The saturation field of a Heisenberg magnet on an infinite decorated chain of three sites per cell

Site i has spin sᵢ and spin vector Sᵢ (ħ = 1). H is the sum of h over all shifts of the site numbers by multiples of 3. When −BΣᵢ Sᵢᶻ is added, the fully polarized state is a ground state exactly when B ≥ B*. Enclose B* for
  (a) h = 3S₁·S₃ + 3S₁·S₅ + 4S₂·S₃ + 2S₂·S₆ + 3S₃·S₅ + 2S₃·S₆, with spin 1 on sites 1 and 3; 1/2 on site 2
  (b) h = S₁·S₃ + S₁·S₅ + 3S₂·S₃ + S₂·S₆ + S₃·S₅ + 3S₃·S₆, with all spins 3/2
  (c) h = 2S₁·S₃ + 2S₁·S₅ + S₂·S₃ + 2S₂·S₆ + S₃·S₅ + 2S₃·S₆, with spin 3/2 on sites 1 and 3; 1/2 on site 2
  (d) h = S₁·S₃ + S₁·S₅ + S₂·S₃ + S₂·S₆ + S₃·S₅ + S₃·S₆, with spin 1/2 on sites 1 and 2; 3/2 on site 3

Bounds are rounded outwards (lower ones down, upper ones up). Percentages come from the rounded numbers as printed.

(a) Put nᵢ = sᵢ − Sᵢᶻ ≥ 0 and let J be the couplings. Counted from the polarized state, the energy is Σ Jnᵢnⱼ + Σ (B − Σⱼ Jsⱼ)nᵢ plus the transverse exchange. With |A|² = A†A, that exchange is the cross part of W/2, where
  W = |3S₁⁺ + S₃⁺ + S₅⁺|² + |2S₂⁺ + S₃⁺ + S₆⁺|² + |S₃⁺ + 2S₅⁺ + S₆⁺|² + translates.
The rest of W is Σ κᵢSᵢ⁻Sᵢ⁺, and Sᵢ⁻Sᵢ⁺ = nᵢ(2sᵢ + 1 − nᵢ) ≤ 2sᵢnᵢ. Both W and Σ Jnᵢnⱼ are nonnegative and can be dropped. So no number of flips lowers the energy once B ≥ Σⱼ Jsⱼ + κᵢsᵢ at every site:
site | Σⱼ Jsⱼ | κᵢ | field
1 | 9/2 | 9 | 27/2
2 | 12 | 1 + 4 + 4 = 9 | 33/2
3 | 23/2 | 1 + 1 + 1 + 1 + 1 = 5 | 33/2
So B* ≤ 33/2.

One magnon, made by Σ uᵢSᵢ⁻, lowers the energy if B < Σ Jsᵢsⱼ(uᵢ − uⱼ)²/Σ sᵢuᵢ². With u = (0, 2, −1) in every cell,
  B* ≥ [3·1² + (3/2)·2² + (9/2)·3²]/[(1/2)·2² + 1²] = 33/2 = 16.5. The bounds meet, so B* = 33/2 = 16.5.

(b) Now
  W = (1/4)|4S₁⁺ + S₃⁺|² + |S₁⁺ + S₅⁺|² + (1/4)|4S₂⁺ + S₃⁺|² + |S₃⁺ + S₆⁺|² + |S₂⁺ + S₃⁺ + S₆⁺|² + |S₃⁺ + S₅⁺ + S₆⁺|² + translates.
It is enough that B reach these fields:
site | Σⱼ Jsⱼ | κᵢ | field
1 | 3 | 4 + 1 = 5 | 21/2
2 | 9 | 1 + 4 + 1 + 1 = 7 | 39/2
3 | 18 | 1/4 + 1/4 + 1 + 1 + 1 + 1 + 1 + 1 = 13/2 | 111/4
So B* ≤ 111/4.

With u = (−1, −1, 8), changing sign from cell to cell,
  B* ≥ [9·9² + (9/4)·2² + (9/2)·7² + (27/4)·16²]/[3·1² + (3/2)·8²] = 597/22 ≥ 27.1363.

Hence 27.1363 ≤ B* ≤ 27.75, a gap of 2.3% of the lower bound.

(c) Now
  W = (1/3)|4S₁⁺ + S₃⁺|² + (1/4)|4S₂⁺ + S₆⁺|² + (1/12)|S₃⁺ + 4S₅⁺|² + |S₃⁺ + S₆⁺|² + (2/9)|3S₁⁺ + S₃⁺ + 3S₅⁺|² + |S₂⁺ + S₃⁺ + S₆⁺|² + translates.
It is enough that B reach these fields:
site | Σⱼ Jsⱼ | κᵢ | field
1 | 4 | 16/3 + 2 = 22/3 | 15
2 | 9 | 4 + 4/3 + 2 + 1 = 25/3 | 79/6
3 | 11 | 1/3 + 1/4 + 1/12 + 1 + 1 + 2/9 + 1 + 1 = 44/9 | 55/3
So B* ≤ 55/3.

With u = (−1, 1, 5), changing sign from cell to cell,
  B* ≥ [(27/4)·6² + (3/4)·4² + (9/2)·10²]/[2·1² + (3/2)·5²] = 1410/79 ≥ 17.8481.

Hence 17.8481 ≤ B* ≤ 18.3334, a gap of 2.7% of the lower bound.

(d) Now
  W = (1/6)|4S₁⁺ + S₃⁺|² + (1/6)|4S₂⁺ + S₆⁺|² + (1/9)|3S₁⁺ + S₃⁺ + 3S₅⁺|² + (1/3)|S₂⁺ + S₃⁺ + S₆⁺|² + (2/3)|S₃⁺ + S₅⁺ + S₆⁺|² + translates.
It is enough that B reach these fields:
site | Σⱼ Jsⱼ | κᵢ | field
1 | 2 | 8/3 + 1 = 11/3 | 23/6
2 | 5 | 8/3 + 1 + 1/3 + 2/3 = 14/3 | 22/3
3 | 5 | 1/6 + 1/6 + 1/9 + 1/3 + 1/3 + 2/3 + 2/3 = 22/9 | 26/3
So B* ≤ 26/3.

With u = (−1, 2, 5), changing sign from cell to cell,
  B* ≥ [(3/4)·6² + (1/4)·1² + (3/4)·3² + (3/2)·7² + (9/4)·10²]/[(1/2)·1² + (1/2)·2² + (3/2)·5²] = 133/16 = 8.3125.

Hence 8.3125 ≤ B* ≤ 8.6667, a gap of 4.3% of the lower bound.